Three spinless fermions on a ring with a barrier

Three spinless fermions (ħ = m = 1) move in the continuum on a ring of circumference 12, with −6 ≤ x ≤ 6, in the potential v(x) = 0.2χ[−0.25, 0.25], where χ is 1 on its interval and 0 elsewhere. They have the Gaussian repulsion w(r) = 0.5 exp(−r²) along the chord r = (12/π)|sin(πΔx/12)|. E is the lowest level without flux. What does a flux Φ of half a quantum do?

Bounds, including those on one-particle levels, are rounded outwards (lower ones down, upper ones up). Tabulated gaps come from the printed numbers.

The lowest one-particle levels are:
Φ | orbital | free wavenumber | energy to first order in v | certified at least
0 | 1 | 0 | 0 + 0.0083 | 0.0069
0 | 2, 3 | ±(1/6)π | 0.1371 + 0.0083 ± 0.0082 | 0.1371, 0.1532
0 | 4, 5 | ±(1/3)π | 0.5483 + 0.0083 ± 0.0080 | 0.5486, 0.5646
½ | 1, 2 | ±(1/12)π | 0.0343 + 0.0083 ± 0.0083 | 0.0342, 0.0492
½ | 3, 4 | ±(1/4)π | 0.3084 + 0.0083 ± 0.0081 | 0.3086, 0.3248
Dropping w gives E ≥ 0.0069 + 0.1371 + 0.1532 = 0.2972.

A preliminary trial state gives E ≤ 0.33. Bazley's inequality w ≥ P[P(w + c)⁻¹P]⁻¹P − c holds for any projection P and shift c > 0. If P keeps the orbital products with energy under the cutoff 0.33 + 3c, all others stay at or above 0.33, and a finite matrix gives the bound. Projected singly, the pairs in the orbitals (1,2,3), even or odd under exchange, would trade means for harmonic means:
pair | number | ⟨w⟩ | 1/⟨1/(w + 0.1)⟩ − 0.1
(1,2) odd | 1 | 0.076 − 0.071 ≈ 0.005 | 0.002
(1,3) odd | 1 | 0.073 − 0.067 ≈ 0.006 | 0.003
(2,3) odd | 1 | 0.048 − 0.029 ≈ 0.019 | 0.009
First order is about 0.2972 + 0.005 + 0.006 + 0.019 ≈ 0.327. The cutoff 0.63 keeps one state and gives 0.311. The best trial state's main configurations in the first eight orbitals have these uncertified weights.
orbitals | energy | in that matrix's lowest state | in the best trial state
(1,2,3) | 0.0069 + 0.1371 + 0.1532 = 0.2972 | 1.0000 | 0.9984
(1,4,5) | 0.0069 + 0.5486 + 0.5646 = 1.1201 | left out | 0.0012
all others | – | under 0.0005 | 0.0004

Rayleigh–Ritz gives upper bounds, and gaps are relative to w's effect, 0.0279.
c | cutoff | states | lower | upper | gap | time
0.1 | 0.63 | 1 | 0.311 | 0.328 | 61% | 30 ms
0.3 | 1.23 | 8 | 0.3198 | 0.3263 | 23% | 30 ms
0.7 | 2.43 | 34 | 0.3230 | 0.3260 | 11% | 30 ms
1.5 | 4.83 | 110 | 0.32486 | 0.32525 | 1.4% | 40 ms
3 | 9.33 | 315 | 0.325122 | 0.325160 | 0.14% | 70 ms
7 | 21.33 | 1200 | 0.3251475 | 0.3251490 | 0.0054% | 0.71 s
At the fixed cutoff 9.33, c = 0.15 gives 0.324735, c = 1.5 gives 0.325090, c = 3 gives 0.325122 and c = 3.3 gives only the omitted states' 9.33 − 3 × 3.3 = −0.57. Altogether 0.3251475 ≤ E ≤ 0.3251490. Even without w, the enclosures of the orbital energies would leave a gap of 1.3×10⁻⁶.

The same method encloses the other state.
state | bound without w | main orbitals and weight | lower | upper | minus E
lowest level at Φ = ½ | 0.3920 | (1,2,3), over 99% | 0.4193172 | 0.4193183 | [0.0941682, 0.0941708]
The flux raises the ground state by between 0.0941682 and 0.0941708.

Other repulsions give:
w | ground state at Φ = 0 | at Φ = ½ | shift
0.05 exp(−r²) | [0.30041, 0.30042] | [0.39510, 0.39511] | [0.09468, 0.09470]
0.125 exp(−r²) | [0.30477, 0.30479] | [0.39937, 0.39938] | [0.09458, 0.09461]
0.25 exp(−r²) | [0.31182, 0.31184] | [0.40627, 0.40628] | [0.09443, 0.09446]
0.75 exp(−r²) | [0.33748, 0.33756] | [0.43144, 0.43145] | [0.09388, 0.09397]